Density-matrix bounds for triplet VN as its bond stretches, (8e, 9o)

The bond length is set to r = 1.3, 1.54, 1.8, 2.2 and 2.6 Å. At each point H is the Coulomb Hamiltonian of 8 electrons in the 9 natural orbitals of a ³A₂ CASSCF/def2-SVP solution, with 11 inner orbitals (7 a₁, 2 b₁, 2 b₂) kept full. This finite model is defined by its integrals in double precision, and its lower bounds say nothing about the continuum.

Orbitals at 1.54 Å (C2v labels; main atomic weights; outer means beyond the valence shells):
1 (a₁): σ; N 2p 56%, V 3d 42%
2 (b₁), 3 (b₂): π; N 2p 61%, V 3d 38%
4 (a₂): V 3dδ
5 (a₁): V 4sσ
6 (b₁), 7 (b₂): π*; V 3d 59%, N 2p 39%
8 (a₁): σ*; V 3d 45%, N 2p 40%
9 (a₁): outer σ

E(r) is H's lowest triplet eigenvalue, in millihartree (mEh) from −996.985 hartree. The correlation energy will mean its depth below Φ, the high-spin determinant of these orbitals with most weight in that state. How do the lower bounds hold up along this path, and what do they prove about its shape?

Energy bounds are rounded outwards (lower ones down, upper ones up). The gaps and percentages that follow come from the printed numbers.

⟨H⟩ is linear in the one- and two-electron density matrices (the moments), so its minimum under conditions that every state obeys is a lower bound, here certified in interval arithmetic. The minimizing moments are called the optimum. With annihilators a, occupations n = a†a and their total N, ⟨B†B⟩ ≥ 0 for any linear combination B of monomials aa (D), a†a† (Q) or a†a (G). For aaa (T1) or a†aa (T2), the three-electron terms cancel in ⟨B†B + BB†⟩ ≥ 0. T2′ is ⟨B†B + CC†⟩ ≥ 0, where C is of type a†aa and B adds single annihilators to it. The moments are averaged over the triplet (Ψ's below, too), and obey the sum rules ⟨S²⟩ = 2 and ⟨X(N − 8)⟩ = 0 for X = 1 or a†a.

Full CI gives the trial state Ψ (³A₂), which is numerically exact, so the gaps below are the lower bounds' own slack.
r | natural occupations | weight of Φ | correlation energy | E ≤
1.3 Å | 1.95 1.94 1.94 1.00 1.00 0.06 0.06 0.05 0.00 | 0.92 | 165 | −129.310
1.54 Å | 1.90 1.89 1.89 1.00 1.00 0.11 0.11 0.10 0.00 | 0.85 | 227 | −227.08
1.8 Å | 1.84 1.78 1.78 1.00 1.00 0.22 0.22 0.16 0.00 | 0.69 | 302 | −201.02
2.2 Å | 1.89 1.36 1.36 1.00 1.00 0.64 0.64 0.10 0.01 | 0.31 | 426 | −137.89
2.6 Å | 1.90 1.11 1.11 1.01 1.00 0.89 0.89 0.09 0.00 | 0.16 | 535 | −104.742
At 2.2 Å and 2.6 Å, Φ is a poor reference. It may lie well above the Hartree–Fock determinant, which would make the relative gaps there look smaller.

Lower bounds, with each gap as a share of the correlation energy:
r | DQ | DQG | DQG+T1 | DQG+T1+T2′
1.3 Å | −1788 (1005%) | −144.41 (9.2%) | −137.99 (5.3%) | −130.688 (0.84%)
1.54 Å | −2480 (992%) | −251.7 (11%) | −241.78 (6.5%) | −230.89 (1.7%)
1.8 Å | −2803 (862%) | −238.2 (12%) | −225.6 (8.1%) | −210.46 (3.1%)
2.2 Å | −3285 (739%) | −175.1 (8.7%) | −165.6 (6.5%) | −148.22 (2.4%)
2.6 Å | −3415 (619%) | −122.10 (3.2%) | −113.60 (1.7%) | −106.575 (0.34%)
mean seconds | 0.2 | 0.3 | 0.8 | 5.8

Next is the DQG optimum, uncertified. An eigenvalue is the least value of a condition's mean square over B with coefficients of norm 1 (– if above −10⁻⁵). At 2.2 Å and 2.6 Å another triplet is so close that the optimum may resemble a mixture of states.
r | DQG gap | largest difference from Ψ's occupations | T1 eigenvalue | T2 eigenvalue | gap closed by T1
1.3 Å | 15.10 | 0.012 | −0.012 | −0.019 | 43%
1.54 Å | 24.62 | 0.027 | −0.022 | −0.034 | 40%
1.8 Å | 37.18 | 0.035 | −0.042 | −0.062 | 34%
2.2 Å | 37.21 | 0.11 | −0.074 | −0.11 | 26%
2.6 Å | 17.358 | 0.071 | −0.082 | −0.13 | 49%

At 1.54 Å, Ψ has the leading weights |222110000⟩ 0.848, |112111010⟩ 0.021, |121110110⟩ 0.021 (digits are occupations of that point's natural orbitals, in order). The DQG optimum violates T1, for example on orbitals 4 [V 3dδ] and 6 [π*]. For B = a₆↑a₄↓a₄↑ (braces are anticommutators), {B†, B} = n₄↑n₄↓n₆↑ + (1−n₄↑)(1−n₄↓)(1−n₆↑) = 1 − n₄↑ − n₄↓ − n₆↑ + n₄↑n₄↓ + n₄↑n₆↑ + n₄↓n₆↑ has the rounded mean 0.000 in Ψ, but −0.011 in that optimum. Alone, this inequality gives E ≥ −251.4, closing 1.2% of the gap.

That optimum also violates T2, for example on orbitals 2 [π] and 4 [V 3dδ]. For B = a†₂↓a₄↓a₄↑, {B†, B} = (1−n₂↓)n₄↑n₄↓ + n₂↓(1−n₄↑)(1−n₄↓) = n₂↓ − n₂↓n₄↑ − n₂↓n₄↓ + n₄↑n₄↓ has the rounded mean 0.000 in Ψ, but −0.011 in that optimum. Alone, this inequality gives E ≥ −251.4, closing 1.2% of the gap.

At 1.8 Å, Ψ has the leading weights |222110000⟩ 0.694, |220110200⟩ 0.036, |202112000⟩ 0.036. The DQG optimum violates T1, for example on orbitals 4 [V 3dδ] and 6 [π*]. For B = a₆↑a₄↓a₄↑, {B†, B} = n₄↑n₄↓n₆↑ + (1−n₄↑)(1−n₄↓)(1−n₆↑) = 1 − n₄↑ − n₄↓ − n₆↑ + n₄↑n₄↓ + n₄↑n₆↑ + n₄↓n₆↑ has the mean 0.001 in Ψ, but −0.012 in that optimum. Alone, this inequality gains next to nothing.

One point's lower bound and another's upper bound enclose E(2.6 Å) − E(1.54 Å), which the trial energies put at 122.338.
conditions | at least | at most | width over that
DQG | −122.10 − (−227.08) = 104.98 | −104.742 − (−251.7) = 146.958 | 34%
DQG+T1 | −113.60 − (−227.08) = 113.48 | −104.742 − (−241.78) = 137.038 | 19%
DQG+T1+T2′ | −106.575 − (−227.08) = 120.505 | −104.742 − (−230.89) = 126.148 | 4.6%
DQG+T1 proves that 1.54 Å is the lowest of these points in this orbital space, whereas DQG cannot rule out 1.8 Å.